Intermediate Hamiltonians for the Deutsch potential in two dimensions

In the continuum in two dimensions, H = −½∇² + V(r) in atomic units, with V(r) = −(1 − e^(−5r))/r. Bound the lowest level E with m = 0 and with |m| = 1, by splitting off a solvable Coulomb Hamiltonian H₀ and projecting the rest on N functions. Errors, in brackets, are relative to the binding energy.

Bounds are rounded outwards (lower ones down, upper ones up), and the Sturmians' κ and Z in the safe direction. Errors come from the printed numbers.

Write H = H₀ + W with W > 0. By Cauchy–Schwarz, W ≥ Σ|i⟩(B⁻¹)ᵢⱼ⟨j| for any N functions, where Bᵢⱼ = ⟨i|1/W|j⟩. Bazley takes H₀'s lowest eigenstates, so the levels are bounded below by those of an N×N matrix, but capped at the first level of H₀ that is left out. Ritz's upper bound uses ⟨i|W|j⟩ in place of B⁻¹. Integrals and eigenvalues are enclosed in interval arithmetic, and errors are measured from the middle of a validated node count's interval. The tables give that matrix's lowest eigenvalue, the cap, and the resulting bounds.

For m = 0, −0.95827954 < E < −0.95827953, and the next level is between −0.1704 and −0.1703. The base potential −1.05/r leaves W = 0.05/r + e^(−5r)/r. H₀'s levels begin −2.205, −0.245 and −0.0882, and its first two reduced radial functions are √r e^(−21r/10) and (1 − 7r/5)√r e^(−7r/10). In the first, ⟨1/W⟩ ≈ 5.29015, whose inverse 0.189031 replaces ⟨W⟩ = 4893/2300 ≈ 2.12739. For N = 2, with normalized functions, B ≈ [[5.29015, −3.48911], [−3.48911, 66.5349]] and B⁻¹ ≈ [[0.195803, 0.0102680], [0.0102680, 0.0155682]].
N | matrix's lowest | cap | lower | Ritz | lower, next level
1 | −2.016 | −0.245 | −2.02 (111%) | −0.077 (92%) | −0.245 (44%)
2 | −2.009 | −0.0882 | −2.01 (110%) | −0.505 (47%) | −0.230 (35%)
3 | −2.008 | −0.045 | −2.01 (110%) | −0.525 (45%) | −0.229 (34%)
4 | −2.007 | −49/1800 | −2.01 (110%) | −0.532 (44%) | −0.229 (34%)
6 | −2.007 | −441/33800 | −2.01 (110%) | −0.536 (44%) | −0.229 (34%)

Bound Coulomb states are not complete, but the Sturmians Sₙ, which are √r e^(−κr) times Laguerre polynomials orthonormal in the weight 1/r, are. With a base −Z/r, they make H₀ + ½κ² diagonal, with entries κ(n + 0.5) − Z for n = 0, 1, …. Projecting W on Sₙ/r then proves E ≥ −½κ² if that diagonal plus B⁻¹ is positive, and no omitted entry is negative. Any Z ≥ 1 keeps W positive, and Z is taken about as large as the omitted entries allow. The Ritz column uses its own κ, at which −½κ² is its result. For N = 1, κ = 1.404 and Z = 2 give the entries −1.298 and 0.106, and B⁻¹ ≈ 1.29857 lifts the first to 0.00057. For N = 2, κ = 1.3862 and Z = 3.4 give the entries −2.7069, −1.3207 and 0.0655. Then B ≈ [[0.36688215, −0.030516072], [−0.030516072, 0.39094850]], and the sum [[0.0365829, 0.214147], [0.214147, 1.25390]] has determinant 0.000012.
N | κ | Z | lower | Sturmian Ritz | time
1 | 1.404 | 2 | −0.986 (2.9%) | −0.859 (10%) | 50 ms
2 | 1.3862 | 3.4 | −0.9608 (0.26%) | −0.943 (1.6%) | 0.1 s
3 | 1.38468 | 4.8 | −0.95867 (0.041%) | −0.9551 (0.33%) | 0.2 s
4 | 1.384449 | 6.2 | −0.958350 (0.0074%) | −0.95750 (0.081%) | 0.3 s
6 | 1.3844011 | 8.9 | −0.9582833 (0.00039%) | −0.958231 (0.0051%) | 0.5 s
From below, one Sturmian beats the best result with six bound states.

For |m| = 1, −0.2184681 < E < −0.2184680, and the next level is between −0.07915 and −0.07914. With the base −1.05/r, H₀'s levels begin −0.245, −0.0882 and −0.045, and its first two reduced radial functions are r^(3/2) e^(−7r/10) and (1 − 7r/25)r^(3/2) e^(−21r/50). In the first, ⟨1/W⟩ ≈ 56.7820, whose inverse 0.0176112 replaces ⟨W⟩ = 69349/2457600 ≈ 0.0282182. For N = 2, with normalized functions, B ≈ [[56.7820, −21.2228], [−21.2228, 171.352]] and B⁻¹ ≈ [[0.0184660, 0.00228711], [0.00228711, 0.00611921]].
N | matrix's lowest | cap | lower | Ritz | lower, next level
1 | −0.22739 | −0.0882 | −0.2274 (4.1%) | −0.2167 (0.81%) | −0.0882 (11%)
2 | −0.22657 | −0.045 | −0.2266 (3.7%) | −0.2172 (0.58%) | −0.0821 (3.7%)
3 | −0.22633 | −49/1800 | −0.2264 (3.6%) | −0.2173 (0.53%) | −0.0818 (3.4%)
4 | −0.22622 | −441/24200 | −0.2263 (3.6%) | −0.2173 (0.53%) | −0.0816 (3.1%)
6 | −0.22613 | −0.0098 | −0.2262 (3.5%) | −0.2174 (0.49%) | −0.0816 (3.1%)

The deeper base −4.9/r, tuned for N = 6, has the levels −2401/450, −1.9208 and −0.98. In its lowest state, ⟨1/W⟩ ≈ 0.154731, whose inverse 6.46283 replaces ⟨W⟩ ≈ 8.88920. For N = 2, with normalized functions, B ≈ [[0.154731, −0.0585567], [−0.0585567, 0.470620]] and B⁻¹ ≈ [[6.78219, 0.843871], [0.843871, 2.22985]].
N | matrix's lowest | cap | lower | Ritz | lower, next level
1 | 1.127 | −1.9208 | −1.93 (783%) | 3.56 (1730%) | −1.93 (2340%)
2 | −0.1398 | −0.98 | −0.980 (349%) | −0.084 (62%) | −0.980 (1140%)
3 | −0.217905 | −2401/4050 | −0.593 (171%) | −0.2106 (3.6%) | −0.593 (649%)
4 | −0.22060 | −2401/6050 | −0.397 (82%) | −0.2164 (0.95%) | −0.397 (402%)
6 | −0.22062 | −0.213422 | −0.2207 (1.0%) | −0.2165 (0.90%) | −0.214 (170%)
The cap sets the lower bound on E at N = 1, 2, 3 and 4.

With Sturmians, the entries are κ(n + 1.5) − Z. For N = 1, κ = 0.66163 and Z = 1.65 give the entries −0.657555 and 0.004075, and B⁻¹ ≈ 0.657566 lifts the first to 0.000011. For N = 2, κ = 0.66126 and Z = 2.3 give the entries −1.30811, −0.64685 and 0.01441. Then B ≈ [[0.76440032, −0.0065303260], [−0.0065303260, 0.76018805]], and the sum [[0.000201061, 0.0112389], [0.0112389, 0.668711]] has determinant 8.1×10⁻⁶.
N | κ | Z | lower | Sturmian Ritz | time
1 | 0.66163 | 1.65 | −0.21888 (0.19%) | −0.21817 (0.14%) | 50 ms
2 | 0.66126 | 2.3 | −0.21864 (0.079%) | −0.21828 (0.086%) | 0.1 s
3 | 0.66114 | 2.9 | −0.218554 (0.039%) | −0.21834 (0.059%) | 0.3 s
4 | 0.661072 | 3.6 | −0.218509 (0.019%) | −0.218381 (0.040%) | 0.3 s
6 | 0.66103 | 4.9 | −0.218481 (0.0059%) | −0.218430 (0.017%) | 0.6 s
From below, one Sturmian beats the best result with six bound states.